Ten quantum particles joined as a wheel with nine spokes: bounds from springs

Ten distinguishable particles of mass 1, except that number 10 has mass 4, move in the three-dimensional continuum at zero total momentum. They are bonded along 1–2, 1–3, 1–4, 1–5, 1–6, 1–7, 1–8, 1–9, 1–10, 2–3, 2–10, 3–4, 4–5, 5–6, 6–7, 7–8, 8–9, 9–10, and H = Σpᵢ²/2mᵢ + Σ_bonds v(r), with ħ = 1. Bound the ground-state energy E for v = −1/√r and v = r⁴.

Bounds are rounded outwards (lower ones down, upper ones up), and the constants in their formulas in the safe direction. Percentages come from the printed numbers.

If the kinetic energy is at least Σap², with each p conjugate to its bond, then E is at least the sum of the lowest levels e(a) of ap² + v. The naive split divides each particle's 1/2m equally among its bonds. Any springs kr²/2 on the bonds give a split that wastes nothing: if their ground state has ⟨r²⟩ = (3/2)D on a bond, then a = kD²/2 and p = Σₗ⟨rₗ·r⟩pₗ/⟨r²⟩ (optimized Hall–Post). In the tables D, a and e are rounded down in turn, and sums count each bond of a row. For k = 1 the normal modes' z = ω² solve (z − 4)(z³ − 9z² + 24z − 19)(4z⁵ − 83z⁴ + 589z³ − 1810z² + 2363z − 988) = 0, and are 0.772, 1.47, 2.07, 2.65, 3.41, 4, 4.55, 4.88, 9.94, so Σω = ΣD ≈ 16.50.
bonds | naive a | D | a
1–2, 1–9 | 1/18 + 1/6 = 2/9 | 0.88162 | 0.38862
1–3, 1–8 | 1/18 + 1/6 = 2/9 | 0.88182 | 0.38880
1–4, 1–7 | 1/18 + 1/6 = 2/9 | 0.88054 | 0.38767
1–5, 1–6 | 1/18 + 1/6 = 2/9 | 0.88013 | 0.38731
1–10 | 1/18 + 1/24 = 7/72 | 0.62315 | 0.19415
2–3, 8–9 | 1/6 + 1/6 = 1/3 | 1.03032 | 0.53077
2–10, 9–10 | 1/6 + 1/24 = 5/24 | 0.79759 | 0.31807
3–4, 7–8 | 1/6 + 1/6 = 1/3 | 1.03462 | 0.53521
4–5, 6–7 | 1/6 + 1/6 = 1/3 | 1.03490 | 0.53550
5–6 | 1/6 + 1/6 = 1/3 | 1.03492 | 0.53552

For v = −1/√r, scaling gives e(a) ≥ −0.438042/a^(1/3). The best springs obey k ∝ 1/D^(5/4), solved by iteration (0.1 s) and rounded.
bond | naive e | e at k = 1 | tuned k | D | a | e
1–2 (×2) | −0.724 | −0.6003 | 0.55 | 1.1783 | 0.3818 | −0.6039
1–3 (×2) | −0.724 | −0.6002 | 0.5 | 1.2823 | 0.4110 | −0.5892
1–4 (×2) | −0.724 | −0.6008 | 0.49 | 1.3022 | 0.4154 | −0.5871
1–5 (×2) | −0.724 | −0.6010 | 0.49 | 1.3035 | 0.4162 | −0.5867
1–10 | −0.953 | −0.7565 | 1 | 0.7335 | 0.2690 | −0.6786
2–3 (×2) | −0.632 | −0.5411 | 0.4 | 1.5239 | 0.4644 | −0.5657
2–10 (×2) | −0.739 | −0.6418 | 0.67 | 1.0085 | 0.3407 | −0.6272
3–4 (×2) | −0.632 | −0.5396 | 0.37 | 1.6141 | 0.4819 | −0.5588
4–5 (×2) | −0.632 | −0.5395 | 0.37 | 1.6251 | 0.4885 | −0.5562
5–6 | −0.632 | −0.5395 | 0.37 | 1.6258 | 0.4889 | −0.5561
Summing over bonds gives E ≥ −12.647 (naive), −10.6246 (k = 1) and −10.5843 (tuned k). Parabolas α + 0.115 kr²/2 that touch v lie above it, so envelope theory gives Σα + (3/2)Σω ≤ −14.527 + 17.153 × √0.115, and E ≤ −8.710. A Gaussian with variances sD has ⟨H⟩ ≤ 4.2882/s − 14.492/s^(1/4), so E ≤ −10.275 at s = 1.25. Write it as exp(−ρ²/4s). Any function of this hyperradius ρ sees at most −0.63529∇² − 32.647/√ρ in 27 dimensions, the operator that reproduces those terms, so E ≤ −10.312.
Thus −10.5843 ≤ E ≤ −10.312. Relative to the best upper bound, the three splits fall short by 23%, 3.0% and 2.6%, and the envelope misses by 16%. Tuning the springs closes 13% of the gap left at k = 1.

For v = r⁴, scaling gives e(a) ≥ 3.79967 a^(2/3). The best springs obey k ∝ D, solved by iteration (0.1 s) and rounded.
bond | naive e | e at k = 1 | tuned k | D | a | e
1–2 (×2) | 1.394 | 2.0234 | 0.89 | 0.94000 | 0.39320 | 2.0393
1–3 (×2) | 1.394 | 2.0240 | 0.87 | 0.92630 | 0.37324 | 1.9697
1–4 (×2) | 1.394 | 2.0201 | 0.87 | 0.92351 | 0.37099 | 1.9617
1–5 (×2) | 1.394 | 2.0189 | 0.87 | 0.92284 | 0.37046 | 1.9599
1–10 | 0.803 | 1.2740 | 0.66 | 0.70390 | 0.16350 | 1.1361
2–3 (×2) | 1.826 | 2.4908 | 1 | 1.05888 | 0.56061 | 2.5833
2–10 (×2) | 1.335 | 1.7704 | 0.82 | 0.87102 | 0.31105 | 1.7443
3–4 (×2) | 1.826 | 2.5047 | 1 | 1.05591 | 0.55747 | 2.5737
4–5 (×2) | 1.826 | 2.5056 | 1 | 1.05565 | 0.55719 | 2.5728
5–6 | 1.826 | 2.5057 | 1 | 1.05562 | 0.55716 | 2.5727
Summing over bonds gives E ≥ 27.407 (naive), 38.4955 (k = 1) and 38.5182 (tuned k). Parabolas α + 3.43 kr²/2 that touch v lie below it, so envelope theory gives Σα + (3/2)Σω ≥ −10.961 + 23.680 × √3.43, and E ≥ 32.894. A Gaussian with variances sD has ⟨H⟩ ≤ 5.9203/s + 250.82 s², so E ≤ 39.005 at s = 0.228. Functions of its hyperradius see at most −0.87709∇² + 0.32034 ρ⁴ in 27 dimensions, so E ≤ 38.917.
Thus 38.5182 ≤ E ≤ 38.917. Relative to the best upper bound, the three splits fall short by 30%, 1.1% and 1.0%, and the envelope misses by 15%. Tuning the springs closes 5% of the gap left at k = 1.